Is there a gap in a four-state chain with the moves 12 ↔ 30 and 13 ↔ 31?

Each site of an infinite chain has the states |0⟩, |1⟩, |2⟩, |3⟩, and H = Σhᵢ, where hᵢ acts on 2 consecutive sites as P₁ + P₂ + (1/2)P₃, with orthogonal projectors on
P₁: |12⟩ − |30⟩
P₂: 2|13⟩ − |31⟩
P₃: |02⟩
Bound Δ, the infimum of the positive spectrum over all finite defects and domain walls between zero-energy states.

All bounds are rounded outwards (lower ones down, upper ones up). The percentage width comes from the printed bounds.

The moves conserve the counts N(1) − N(2) and N(1) + N(3). Up to period 3, the repeating patterns on which no term acts are 0, 1, 2, 3, 01, 23, 001, 011, 032, 223 and 233.

Upper bounds. H maps a finite defect in such patterns only to other shapes and positions of it, and any positive level among these is at least Δ. A search of hundreds of defects for low levels gave these examples:
- …000 13 222…, …000 31 222… and …000 330 222… form a closed class, which stays in place. On it 10H = [[8,−4,0], [−4,7,−5], [0,−5,10]]. Here the lowest level is at most 0.1557, a root of 20x³ − 50x² + 33x − 4.
- …000 133 222…, …000 313 222…, …000 331 222… and …000 3330 222… form a closed class, which stays in place. On it 10H = [[8,−4,0,0], [−4,10,−4,0], [0,−4,7,−5], [0,0,−5,10]]. Here the lowest level is at most 0.1454, a root of 100x⁴ − 350x³ + 399x² − 161x + 16.
- …000 1333 222…, …000 3133 222…, …000 3313 222…, …000 3331 222… and …000 33330 222… form a closed class, which stays in place. On it 10H = [[8,−4,0,0,0], [−4,10,−4,0,0], [0,−4,10,−4,0], [0,0,−4,7,−5], [0,0,0,−5,10]]. Here the lowest level is at most 0.1415.
- …333 0 222… reaches more than 1000 shapes. Keeping 3, 10, 40, 200, 1000 of them, always adding the narrowest neighbour (widths up to 2, 9, 39, 199, 999), and minimizing ⟨H²⟩/⟨H⟩, which ignores zero modes, gives Δ ≤ 0.301, 0.13902, 0.138678, 0.138678, 0.138678.

On 3 sites, h₁+h₂ splits the strings on which it acts into connected classes:
002 (and 6 more with this spectrum): 1/2
012 030 (and 6 more with this spectrum): [[1,−1], [−1,1]]/2, eigenvalues 0, 1
112 130 310: [[5,−5,0], [−5,13,−4], [0,−4,2]]/10, characteristic polynomial x(5x² − 10x + 3), eigenvalues 0, (5 − √10)/5, (5 + √10)/5
113 131 311 (and 1 more with this spectrum): [[4,−2,0], [−2,5,−2], [0,−2,1]]/5, eigenvalues 0, 3/5, 7/5
122 302: [[1,−1], [−1,2]]/2, characteristic polynomial 4x² − 6x + 1, eigenvalues (3 − √5)/4, (3 + √5)/4
132 312 330: [[8,−4,0], [−4,7,−5], [0,−5,5]]/10, characteristic polynomial x(10x² − 20x + 9), eigenvalues 0, (10 − √10)/10, (10 + √10)/10

A short certificate, checked exactly, is M = 0.597{h₁,h₂} + 0.403{h₂,h₃} + {h₁,h₃} + ΣᵢΣ_P aᵢ(P) g(P) Pᵢ ≥ 0, where h = Σg(P) P:
projector | g | a₁, a₂, a₃ | g − Σa
P₁ | 1 | 0.324, 0.381, 0.214 | 0.081
P₂ | 1 | 0.375, 0.459, 0.085 | 0.081
P₃ | 1/2 | 0.001, 0.276, 0.142 | 0.081
The anticommutators have total weight 1 at each distance up to 2, as in H², and farther terms commute and have products ≥ 0. So the translates of M add up to at most H² − 0.081H, and Δ ≥ 0.081.

Lower bounds. Let εₘ be the least nonzero level of m consecutive terms with open ends. Terms more than 1 apart commute, so their products are ≥ 0, and ‖h‖ ≤ 1. Squaring the block and adding its translates, as Knabe did, then gives Δ ≥ (mεₘ − 1)/(m − 1), which no length below makes positive. More flexibly, a semidefinite program makes Σᵢⱼhᵢhⱼ/(m − |i − j|) − γΣhᵢ/m + Y⊗1 − 1⊗Y ≥ 0 on the block, where Y acts on the excited states of m − 1 terms, within each class of strings that they connect. Over all translates Y cancels and only distant products are missing, so H² ≥ γH and Δ ≥ γ.
m | largest matrix | εₘ ≥ | in the class of | unknowns in Y | γ | seconds
2 | 3 | 0.1909 | 122 | 3 | none | 0.03
3 | 6 | 0.1556 | 1322 | 29 | 0.138677 | 0.3
4 | 10 | 0.1453 | 13322 | – | not run | 0.1
5 | 20 | 0.1414 | 133322 | – | not run | 0.3

What mattered at m = 3. Each version of that inequality is limited by a worst block state (uncertified), whose products at distance 0, 1, … add up to about the best γ, in units of its energy. With Y = 0 it has 14, 50, 36% of its energy on successive terms, whereas Y forces equal shares.
version | % of its energy in the leading parts of h | products by distance | γ
Y = 0 | P₂: 64, P₁: 36 | 1.000, −1.123, ≈0 | none
no products beyond distance 1 | P₂: 42, P₁: 35, P₃: 23 | 0.8856, −0.8700 | 0.0155
full | P₃: 56, P₁: 29, P₂: 15 | 0.722, −0.583, ≈0 | 0.138677

So 0.138677 ≤ Δ ≤ 0.138678, a width of under 0.001% of the upper bound.